Quantum Max Cut on a graph with 7 vertices and 15 edges

On 7 qubits, hᵢⱼ = (1 − SWAPᵢⱼ)/2 projects on a singlet. Bound the top eigenvalue λ of Σ hᵢⱼ over the 15 edges 1–2, 1–3, 1–7, 2–3, 2–4, 3–4, 3–5, 3–6, 3–7, 4–5, 4–6, 4–7, 5–6, 5–7, 6–7.

Bounds are rounded outwards (lower ones down, upper ones up). Percentages come from the printed bounds, and the share of λ that the matching achieves is rounded down.

Any state's score bounds λ from below. A maximum cut, {1,4,5,6} | {2,3,7}, misses 2–3, 3–7, 4–5, 4–6, 5–6, and scores 10/2 as a product state. Singlets on the matching 1–7, 3–6, 4–5 leave 1/4 on the other edges, and score 3 + 12/4 = 6.

From above, a star of d edges has Σh ≤ (d+1)/2, so the positive parts of 2⟨h⟩ − 1 form a fractional matching. Its dual, yᵢ + yⱼ ≥ 1 with y = 1/2 on every vertex, gives λ ≤ (15 + 3.5)/2 = 9.25.

Squares of Hermitian operators are nonnegative, and expand by h² = h and {hᵢⱼ, hᵢₖ} = (hᵢⱼ + hᵢₖ − hⱼₖ)/2. Images are under the 4 symmetries generated by (5 6) and (1 2)(4 7).
  (2 − (h₁₂ + h₁₃ + h₁₇))² = 4 − 2(h₁₂ + h₁₃ + h₁₇) − 0.5(h₂₃ + h₂₇ + h₃₇), weight 12, 2 images
  (8 − 3h₁₇ − 4(h₃₇ + h₅₇ + h₆₇) − 2h₄₇)² = 64 − 18h₁₇ − 22(h₃₇ + h₅₇ + h₆₇) − 13h₄₇ − 6(h₁₃ + h₁₅ + h₁₆) − 3h₁₄ − 4(h₃₄ + h₄₅ + h₄₆) − 8(h₃₅ + h₃₆ + h₅₆), weight 3, 2 images
  (3 − 2(h₁₂ + h₁₃ + h₂₃))² = 9 − 6(h₁₂ + h₁₃ + h₂₃), weight 5
  (3 − 2(h₃₅ + h₃₆ + h₅₆))² = 9 − 6(h₃₅ + h₃₆ + h₅₆), weight 5
The weighted sum is ≥ 0, with constant 2×12×4 + 2×3×64 + 5×9 + 5×9 = 570. Dropping non-edges, each coefficient of −h should reach 78:
  1–2: 2×12×2 + 5×6 = 78
  1–3, 2–3: 12×2 + 12×0.5 + 3×6 + 5×6 = 78
  1–7, 2–4: 12×2 + 3×18 = 78
  3–4, 3–7: 12×0.5 + 3×4 + 3×22 = 84
  3–5, 3–6: 2×3×8 + 5×6 = 78
  4–5, 4–6, 5–7, 6–7: 3×4 + 3×22 = 78
  4–7: 2×3×13 = 78
  5–6: 2×3×8 + 5×6 = 78
So λ ≤ 570/78 < 7.3077.

Diagonalization certifies 6.79554 ≤ λ ≤ 6.79555. Measured from the lower end, the stars are 36% off and these squares 7.5%. At level k of a hierarchy, a semidefinite program finds the best sum of squares of degree-k polynomials in Paulis or swaps:
  Pauli level 1 (10 moments): λ ≤ 8.2501, 21% off
  swap level 1 (47 moments): λ ≤ 6.9306, 2.0% off
  Pauli level 2 (47 moments): λ ≤ 6.8703, 1.1% off
  swap level 2 (81 moments, 0.4 s): λ ≤ 6.79555, <0.001% off

Uncertified ⟨h⟩ at swap level 1 (in brackets, the top eigenstate), for one edge of each symmetry class: 0.58 (0.42) on 1–2, 0.42 (0.46) on 1–3, 0.74 (0.81) on 1–7, 0.14 (0.11) on 3–4, 0.61 (0.68) on 3–5, 0.47 (0.46) on 4–5, 0.41 (0.42) on 4–7, 0.26 (0.00) on 5–6. The relaxation puts 7.763 on the 21 pairs within {1…7}, where a total spin ≥ 1/2 allows (7 − 1)(7 + 3)/8 = 7.5. That constraint alone gives 6.8476, closing 61% of the gap. Summed before rounding, the relaxation puts 4.030 on 3–4, 3–5, 3–6, 3–7, 4–5, 4–6, 4–7, 5–6, 5–7, 6–7, whose top eigenvalue is ≈ 4.000. That constraint alone gives 6.9294, closing 1% of the gap.

Total spin 7/2 scores 0. For each lower total spin S, the top eigenvalue, and its bound from swap level 1 with ⟨hS²⟩ = S(S+1)⟨h⟩ imposed:
  S = 5/2, irrep [6,1], dimension 7 − 1 = 6: 3.5; bound 3.501
  S = 3/2, irrep [5,2], dimension 21 − 7 = 14: x/2 ≈ 5.707, where x² − 20x + 98 = 0; bound 5.708
  S = 1/2, irrep [4,3], dimension 35 − 21 = 14: x/2 ≈ 6.796, where x⁴ − 42x³ + 650x² − 4386x + 10865 = 0; bound 6.841
Only S = 1/2 has a bound reaching λ.

By the printed squares alone, the matching achieves 6/7.3077 ≥ 82.1% of λ.